CH₃ torsion in 2,4-difluorotoluene: the A–E splitting

The CH₃ group of 2,4-difluorotoluene (SMILES Cc1ccc(F)cc1F) turns about its C–C bond. In cm⁻¹, on 2π-periodic functions,

H = −5.39 d²/dφ² + V, V = 239(1 − cos 3φ)/2 − 7(1 − cos 6φ)/2.

V was fitted to MP2/def2-TZVP energies along a relaxed scan, and F = 5.39 comes from the reduced moment of inertia; the rounded numbers define H.

H mixes the waves exp(imφ) only within a class of m modulo 3. Let E_A and E_E be the lowest levels for m ≡ 0 and m ≡ 1, and bound δ = E_E − E_A. All claims are about this model, not about experiment.

Bounds, including derived ones, are rounded outwards (lower ones down, upper ones up). Widths, ratios and the difference of two Ritz values come from the printed numbers.

With c = cos 3φ, V = 112.5 − 119.5c + 7c² ≥ 0. The positive function exp(bc) has local energy Hψ/ψ = V + 48.51(bc − b²(1 − c²)). At b = 0.93 that is 70.5437 − 74.3857c + 48.9563c², least at c = 0.760, so by Barta's inequality both levels are at least 42.28.

In plane waves the diagonal is 5.39m² + 116, and m is coupled to m ± 3 by −59.75 and to m ± 6 by 1.75. For E_E keep the 3 waves m = −2, 1, 4, whose diagonal entries are 137.56, 121.39, 202.24. The lowest eigenvector of this block is about (0.553, 0.774, 0.307), and gives E_E ≤ 55.0.

Since V ≥ 0 and E_E ≤ 55, on the omitted waves H − E_E is at least the diagonal matrix 5.39m² − 55, which is 79.75 at m = −5, 209.11 at m = 7, 289.96 at m = −8 and 484 at m = 10, and larger beyond. Eliminating them (a Schur complement) therefore takes at most Σₘ H_am H_mb/(5.39m² − 55) from the block, as a matrix in a and b. The corners lose 59.75²/79.75 + 1.75²/289.96 = 44.776 at m = −2 and 59.75²/209.11 + 1.75²/484 = 17.079 at m = 4; the off-diagonal entries beside them lose −1.31 and −0.500, and the diagonal loses 0.0530 at m = 1. With 37.3 subtracted from its diagonal, the lowered block has the positive pivots 55.48, 22.49, 1.2. So E_E ≥ 37.3.

Keeping more waves of least |m| in each class gives:

waves | E_A | E_E | δ | width/final δ | time
1 | ≤ 116.0 | ≤ 121.4 | no bound | – | 2 ms
3 | [44.06, 52.98] | [37.3, 55.0] | [−16, 11] | 260 | 10 ms
5 | [48.25, 48.39] | [48.30, 48.62] | [−0.09, 0.37] | 4.5 | 30 ms
7 | [48.28696, 48.28748] | [48.3886, 48.3907] | [0.1011, 0.1038] | 0.026 | 40 ms
9 | [48.2870329, 48.2870333] | [48.3890080, 48.3890105] | [0.1019747, 0.1019776] | 2.8×10⁻⁵ | 50 ms

With 1 wave the omitted floor, 48.51 at |m| = 3, is not above the rounded upper bound 116, so E_A has no Schur bound. Barta's bound misses E_A by 6.0, or 59 times δ, and the Schur bound overtakes it with 3 waves. The two levels' brackets separate with 7 waves. The difference of two Ritz values is no bound: with 5 waves it is 0.23. For 2,4-difluorotoluene the splitting is 3.0571 to 3.0573 GHz, 0.0189 of the free rotor's value 5.39 cm⁻¹.

Changing one thing at a time:

change | waves | E_A | δ | lower end/0.1019747
CD₃ (F = 2.75) | 13 | [35.054, 35.055] | [0.002721, 0.002722] | 0.0267
CT₃ (F = 1.87) | 15 | [29.081, 29.082] | [0.0001869, 0.0001870] | 0.00183
cos 6φ term dropped | 11 | [50.531, 50.532] | [0.0955198, 0.0955199] | 0.937
coefficient 239 lowered to 200 | 9 | [43.487, 43.488] | [0.1873, 0.1874] | 1.84
coefficient 239 raised to 270 | 11 | [51.800, 51.801] | [0.06448, 0.06449] | 0.632

Without the term in cos 6φ H is Mathieu's operator with q = 239/48.51 ≈ 4.92682. The deep-well formula 291.06·√(2/π)·q^(3/4)·exp(−4√q) gives 0.1070, which is 1.12 times the certified 0.0955198.

Gaps and ratios use the printed bounds unless stated. Intermediate decimals and uncertified values are each rounded from full precision. The final splitting is the row with 9 waves.